Casimir bounds for Fe₁₄ as a heptagonal prism

All 14 sites are Fe³⁺ (s = 5/2). H = Σ J Sᵢ·Sⱼ over 21 bonds (model values, cm⁻¹):
J = 20 on the path 1–2–…–7, the path 8–9–…–14, 1–7, 1–8, 2–9, 3–10, 4–11, 5–12, 6–13, 7–14, 8–14
Bound E₀, the lowest of its 7.8×10¹⁰ energies, by splitting H into solvable pieces.

Bounds, including those in the coupled state's steps, are rounded outwards (lower ones down, upper ones up). Gaps, the slack and its shares come from the printed numbers.

If H is a sum of pieces, E₀ is at least the sum of their lowest eigenvalues. S(A) sums the spins on the sites A, so S(A)² = Σ s(s+1) + 2Σ Sᵢ·Sⱼ. Two such spins of sizes a and b, coupled to c (written a ⊗ b → c), have S(A)·S(B) = [c(c+1) − a(a+1) − b(b+1)]/2. Images are under the 28 symmetries generated by (1 2)(3 7)(4 6)(8 9)(10 14)(11 13), (1 7 6 5 4 3 2)(8 14 13 12 11 10 9) and (1 8)(2 9)(3 10)(4 11)(5 12)(6 13)(7 14).

Minimizing each bond, E₀ ≥ −21×20×(5/2)×(5/2 + 1) = −3675. That would need S₁·S(2,7,8) = −3×8.75 = −26.25, below its minimum −21.25.

A star is a site with some of its neighbours. A linear program shares the couplings among stars:
  10 S₁·S(2,7,8) ≥ −10×(5/2)×(15/2 + 1) = −212.5 [14 images]
Pairs in several pieces get their full J: 2×10 = 20 on 1–2, 1–8 (and pairs equivalent by symmetry). So E₀ ≥ −14×212.5 = −2975. Bicliques such as S(1,9)·S(2,8) gain nothing.

S(A)², S(B)² and S(A)·S(B) commute, so mixed pieces are solvable too, bonded or not:
  −0.9 S(1,2)·S(3,4,6,7) + 0.5 S(1,2)² + 0.3 S(3,4,6,7)² is least at 0 ⊗ 0 → 0: −0.9×0 + 0.5×0 + 0.3×0 = 0 [14 images]
  9.8 S₁·S(2,7,8) + 1.5 S(2,7,8)² is least at 5/2 ⊗ 15/2 → 5: 9.8×(−21.25) + 1.5×63.75 = −112.625 [14 images]
  0.4 S₁·S₈ ≥ −0.4×(5/2)×(5/2 + 1) = −3.5; likewise S₂·S₉, S₃·S₁₀, S₄·S₁₁, S₅·S₁₂, S₆·S₁₃ and S₇·S₁₄
  −6 S₁·S₉ ≥ −6×(5/2)×(5/2) = −37.5 [14 images]
Pairs in several pieces get their full J: 2×9.8 + 1 + 2×0.6 − 2×0.9 = 20 on 1–2; 3 + 0.6 − 4×0.9 = 0 on 1–3; 3×0.6 − 2×0.9 = 0 on 1–4; 2×9.8 + 0.4 = 20 on 1–8; 2×3 − 6 = 0 on 1–9 (and pairs equivalent by symmetry). Subtract the squares' s(s+1) terms, 93.8×8.75 = 820.75. So E₀ ≥ −14×112.625 − 7×3.5 − 14×37.5 − 820.75 = −2947.

Any state's mean energy bounds E₀ from above. A collinear state with 2, 4, 6, 7, 8, 10, 12 down frustrates 6–7, 13–14 and gives −19×125 + 2×125 = −2125. In a coupled state Sᵢ acts as gᵢS(A) (projection theorem), with g = 1 at first. Joining A to B adds the energy K times the product S(A)·S(B), where K = Σ J gᵢgⱼ over the bonds between them:
  Align S(2,8) to 5: g = 1/2.
  Align S(3,9) to 5: g = 1/2.
  Align S(4,10) to 5: g = 1/2.
  Align S(5,11) to 5: g = 1/2.
  Align S(6,12) to 5: g = 1/2.
  Align S(7,13) to 5: g = 1/2.
  S(7,13) with S₁₄, 5 ⊗ 5/2 → 5/2: product (8.75 − 30 − 8.75)/2 = −15, K = 2×20×(1/2) = 20, energy −300; g scales by (30 − 15)/8.75 = 12/7 and −5/7.
  S₁ with S(2,8), 5/2 ⊗ 5 → 5/2: product (8.75 − 8.75 − 30)/2 = −15, K = 2×20×(1/2) = 20, energy −300; g scales by (8.75 − 15)/8.75 = −5/7 and 12/7.
  S(1,2,8) with S(3,9), 5/2 ⊗ 5 → 5/2: product (8.75 − 8.75 − 30)/2 = −15, K = 3×20×(1/2)×(6/7) = 180/7, energy −2700/7; g scales by (8.75 − 15)/8.75 = −5/7 and 12/7.
  S(1,2,3,8,9) with S(4,10), 5/2 ⊗ 5 → 5/2: product (8.75 − 8.75 − 30)/2 = −15, K = 3×20×(1/2)×(6/7) = 180/7, energy −2700/7; g scales by (8.75 − 15)/8.75 = −5/7 and 12/7.
  S(6,12) with S(7,13,14), 5 ⊗ 5/2 → 5/2: product (8.75 − 30 − 8.75)/2 = −15, K = 3×20×(1/2)×(6/7) = 180/7, energy −2700/7; g scales by (30 − 15)/8.75 = 12/7 and −5/7.
  S(1,2,3,4,8,9,10) with S(6,7,12,13,14), 5/2 ⊗ 5/2 → 5: product (30 − 8.75 − 8.75)/2 = 6.25, K = 20×(−30/49)×(−125/343) + 20×(150/343)×(25/49) < 8.925, energy < 55.79; g scales by 1/2 and 1/2.
  S(1,2,3,4,6…10,12,13,14) with S(5,11), 5 ⊗ 5 → 0: product (0 − 30 − 30)/2 = −30, K = 6×20×(3/7)×(1/2) = 180/7, energy −5400/7.
So E₀ ≤ −2×300 − 3×2700/7 + 55.79 − 5400/7 < −2472.7, with S = 0.

method | certified E₀ | relative gap to −2747.1
21 bonds | ≥ −3675.0 | 34%
+ 56 stars | ≥ −2975.0 | 8.3%
+ 7 bicliques | ≥ −2975.0 | 8.3%
49 pieces as above | ≥ −2947.0 | 7.3%
best mixed pieces found on pairs, ≤ 6 connected sites, stars or bicliques (<0.1 s) | ≥ −2940.6 | 7.0%
SDP, ⟨O†O⟩ ≥ 0 for O linear in the spins (7 moments, <0.1 s) | ≥ −3432.4 | 25%
SDP, O quadratic (194 moments, 0.3 s) | ≥ −2772.5 | 0.92%
collinear | ≤ −2125.0 | 23%
coupled | ≤ −2472.7 | 10%
matrix-product state (80 multiplets kept, S = 0, 4 s) | ≤ −2747.1 | 0

Uncertified ⟨Sᵢ·Sⱼ⟩, averaged over images, in the matrix-product state (coupled state in brackets): −6.28 (−5.46) on 1–2, −7.07 (−6.73) on 1–8. The last split's slack, −2747.1 + 2947 = 199.9, divides among its pieces by how far their means in that state (from unrounded correlations) exceed their minima:
piece | mean | minimum | share with images
−0.9 S(1,2)·S(3,4,6,7) + 0.5 S(1,2)² + 0.3 S(3,4,6,7)² | 5.76 | 0 | 40%
−6 S₁·S₉ | −32.9 | −37.5 | 32%
9.8 S₁·S(2,7,8) + 1.5 S(2,7,8)² | −109.04 | −112.625 | 25%
0.4 S₁·S₈ | −2.83 | −3.5 | 2%
Rounding makes the shares total 99%.